A particle in a convex hexagon

The vertices are A(0, 0), B(2, 0), C(3, 2), D(3, 3), E(1, 3) and F(0, 1). Bound the lowest eigenvalue λ of the continuum −∇² with hard walls.

Bounds are rounded outwards (lower ones down, upper ones up), and mean energies are rounded up. Gaps and errors come from the printed bounds.

Each side has a linear function d that vanishes on it, and a point's distance from it is d/|∇d|.

side | function | length | value at (3/2, 3/2) | length/distance
AB | d₁ = y | 2 | 3/2 | 4/3
BC | d₂ = y + 4 − 2x | √5 | 5/2 | 2
CD | d₃ = 3 − x | 1 | 3/2 | 2/3
DE | d₄ = 3 − y | 2 | 3/2 | 4/3
EF | d₅ = 2x + 1 − y | √5 | 5/2 | 2
FA | d₆ = x | 1 | 3/2 | 2/3

The area is S = 7, the perimeter P = 10.472, and the last column adds up to Q = 8.0000. As d₂ + d₅ = 5, the inradius is R ≤ 5/(√5 + √5) ≤ 1.119. With j = 2.4048255… the first zero of J₀, the classical inequalities for convex regions give:

name | inequality | bound
Hersch | λ ≥ (π/2R)² | 1.970
Makai | λ ≥ (πP/4S)² | 1.380
Faber–Krahn | λ ≥ πj²/S | 2.595
Pólya–Szegő | λ ≤ j²Q/2S | 3.305
Pólya | λ ≤ (πP/2S)² | 5.523

Next, |∇ψ|² = (1/10)(∂xψ + 3∂yψ)² + (1/10)(3∂xψ − ∂yψ)². The longest chords in these directions are 1×(1, 3) (between E and A) and (5/7)×(3, −1) (between F and (15/7, 2/7)). On a chord t×v, the squared derivative along v costs at least π²/t², so λ ≥ π²(1/10 + 49/250) ≥ 2.921.

Barta's bound is the infimum of −∇²φ/φ for a positive φ. With φ = d₁^0.8 d₂^0.5 d₃^0.5 d₄^0.8 d₅^0.5 d₆^0.5 that ratio is

0.16/d₁² + 1.25/d₂² + 0.25/d₃² + 0.16/d₄² + 1.25/d₅² + 0.25/d₆² − 0.8/(d₁d₂) + 1.28/(d₁d₄) + 0.8/(d₁d₅) − 1/(d₂d₃) + 0.8/(d₂d₄) + 2.5/(d₂d₅) + 1/(d₂d₆) + 1/(d₃d₅) + 0.5/(d₃d₆) − 0.8/(d₄d₅) − 1/(d₅d₆).

Exact Bernstein coefficients on 10 triangles show it to be at least 1.95. At (1.5, 1.5), where d = (1.5, 2.5, 1.5, 1.5, 2.5, 1.5), it is 1.956. This bound is below Faber–Krahn's.

Crouzeix–Raviart elements prove λ₂ ≥ 5.84, so Temple's bound is mean − variance/(5.84 − mean). The trial states are d₁d₂d₃d₄d₅d₆ times a polynomial. The mean energy and variance below belong to the polynomial that is best for Temple, and Rayleigh's upper bound has its own.

degree | terms | mean | variance | Temple | Rayleigh | gap/Rayleigh | time
0 | 1 | 3.083 | 3.708 | 1.738 | 3.083 | 44% | 9 ms
1 | 3 | 3.083 | 3.708 | 1.738 | 3.083 | 44% | 10 ms
2 | 6 | 3.052 | 2.248 | 2.245 | 3.003 | 25% | 20 ms
4 | 15 | 3.053 | 1.60 | 2.478 | 2.988 | 17% | 20 ms
6 | 28 | 3.0382 | 1.262 | 2.587 | 2.983 | 13% | 40 ms
8 | 45 | 3.028 | 1.035 | 2.659 | 2.9808 | 11% | 60 ms

Lehmann–Goerisch with 721 quintic finite-element functions gives 2.979001 ≤ λ ≤ 2.979003. Measured from the latter, Temple's error at degree 8 is about 180 times Rayleigh's. At F, with 153.4°, ψ grows as r^1.17, but these polynomials as r².